The order of 3 forms of H₂NO⁺, by two-sided energy bounds

A. H₂NO⁺ is planar (yz), with N–O in that order along the twofold axis z. It has N–H = 1.06 Å, N–O = 1.17 Å and ∠HNO = 121°. Its state is the lowest ¹A₁ in C₂v, from 4a₁² 1b₂² 5a₁² 1b₁² 2b₂².
B. HNOH⁺ is a chain H–N–O–H′ with dihedral angle τ (0° is cis), with z pointing from N to O and H in the yz plane on the +y side. It has N–H = 1.06 Å, N–O = 1.22 Å, O–H′ = 1.01 Å, ∠HNO = 112°, ∠H′ON = 118° and τ = 0°. Its state is the lowest ¹A′ in Cs, from 4a′² 5a′² 6a′² 1a″² 7a′².
C. HNOH⁺ is a chain H–N–O–H′ with dihedral angle τ (0° is cis), with z pointing from N to O and H in the yz plane on the +y side. It has N–H = 1.05 Å, N–O = 1.22 Å, O–H′ = 1.01 Å, ∠HNO = 106°, ∠H′ON = 111° and τ = 180°. Its state is the lowest ¹A′ in Cs, from 4a′² 5a′² 6a′² 1a″² 7a′².

At each geometry Ĥ is the Coulomb Hamiltonian of 10 electrons (6 more are frozen) in 9 orbitals: the highest occupied orbitals of restricted Hartree–Fock in cc-pVTZ, and the virtual combinations that complete the STO-3G space by largest overlap. Its rounded integrals define a finite-basis problem, not the continuum one. Bound the energy differences, in mEh, from k Lanczos steps on each Hartree–Fock (HF) determinant. Bounds are rounded outwards. Widths are taken from the printed bounds; other table entries, intermediate steps and diagnostics use unrounded values.

As exceptions, Ritz differences, bounds on differences and percentages based on them come from bounds that are already rounded. The percentage after “at least” is rounded down.

Count each spectrum from its own HF energy (−130.120 Eh for A), so that the first Lanczos element is a₁ = 0. Later diagonal elements are a_k, and off-diagonal ones b_k. β is the second level rounded down, proved by an untimed Cholesky factorization of the whole matrix with its lowest state lifted. Percentages are the largest uncertified weights of excitations.
form | HF energy | states | second level | β | largest part of b₁² | b₁ | a₂ | b₂
A | 0 | 1408 | 88% 2b₂² → 2b₁² | 290 | 23% 5a₁ 1b₁ → 2b₁ 7a₁ | 464.22 | 2052.49 | 939.72
B | 34.85501 | 2744 | 87% 7a′² → 2a″² | 258 | 12% 1a″² → 2a″² | 438.08 | 2031.04 | 902.54
C | 22.08947 | 2744 | 90% 7a′² → 2a″² | 237 | 17% 6a′ 1a″ → 2a″ 10a′ | 436.07 | 2031.68 | 898.29

The lowest Ritz value U is an upper bound, and Temple's U − σ²/(β − U) a lower one. Lehmann's, the best from the same moments, is the lowest level after adding the diagonal element that makes β an eigenvalue. Take k = 2. For A, U = 2052.49/2 − √(2052.49²/4 + 464.22²) ≈ −100.11, with the residual σ = 939.72×100.11/√(464.22² + 100.11²) = 198.10, so Temple gives −100.11 − 198.10²/390.11 ≈ −200.8. Lehmann's extra element is 290 + 939.72²/(2052.49 − 290 + 464.22²/290) = 642.4, which gives −184.4. For C, U = 2031.68/2 − √(2031.68²/4 + 436.07²) ≈ −89.64, with the residual σ = 898.29×89.64/√(436.07² + 89.64²) = 180.87, so Temple gives −89.64 − 180.87²/326.64 ≈ −189.8. Lehmann's extra element is 237 + 898.29²/(2031.68 − 237 + 436.07²/237) = 547.7, which gives −174.6.

To enclose the difference between C and A (uncertified, 34.56), start from that of the HF energies, add a bound on the first one's correlation energy, and subtract the opposite bound on the second's. The correlation energies shown use Lehmann's bound:
k | ms | correlation, A | correlation, C | Ritz difference (no bound) | Temple | Lehmann | width/difference
1 | 12 | [−743.2, 0] | [−802.4, 0] | 22.1 | [−780.4, 765.3] | [−780.4, 765.3] | 45
2 | 21 | [−184.4, −100.1] | [−174.6, −89.6] | 32.6 | [−67.7, 133.3] | [−52.5, 116.9] | 4.9
3 | 31 | [−134.7, −113.6] | [−122.0, −100.9] | 34.79 | [5.0, 65.0] | [13.6, 55.9] | 1.2
4 | 40 | [−125.6, −117.8] | [−112.6, −104.5] | 35.39 | [20.3, 49.8] | [27.2, 43.2] | 0.46
6 | 60 | [−121.2, −119.9] | [−108.7, −106.9] | 35.09 | [30.1, 37.6] | [33.2, 36.4] | 0.093
8 | 79 | [−120.43, −120.25] | [−108.02, −107.64] | 34.70 | [33.67, 35.00] | [34.31, 34.88] | 0.016
10 | 98 | [−120.321, −120.294] | [−107.879, −107.801] | 34.58 | [34.367, 34.640] | [34.504, 34.610] | 0.0031
12 | 120 | [−120.311, −120.304] | [−107.844, −107.829] | 34.56 | [34.534, 34.580] | [34.549, 34.572] | 0.00067

Against the uncertified −120.31 and −107.83, the printed upper bounds at k = 4 are off by 2.51 and 3.33, which cancel to 0.82 in their difference. In the enclosure they add, along with Lehmann's 5.29 and 4.77, to 15.9 before its own rounding. The first row to prove that C lies above A is k = 3. Correlation within this space raises the difference by at least 56%.

form | largest weights (uncertified) | correlation, k = 12 | above A | kJ/mol | CCSD(T), kJ/mol
A | 92% RHF and 3.5% 1b₁² → 2b₁² | [−120.311, −120.304] | 0 | 0 | 0
B | 92% RHF and 2.0% 1a″² → 2a″² | [−109.490, −109.476] | [45.669, 45.691] | [119.90, 119.97] | 100.9
C | 92% RHF and 2.0% 1a″² → 2a″² | [−107.844, −107.829] | [34.549, 34.572] | [90.70, 90.77] | 70.8

No other symmetry of the same spin in this space falls below these bounds. The last column, uncertified, correlates the valence electrons in all of cc-pVTZ. It puts C 22% below the middle of its interval, an effect of the small space that the bounds do not cover.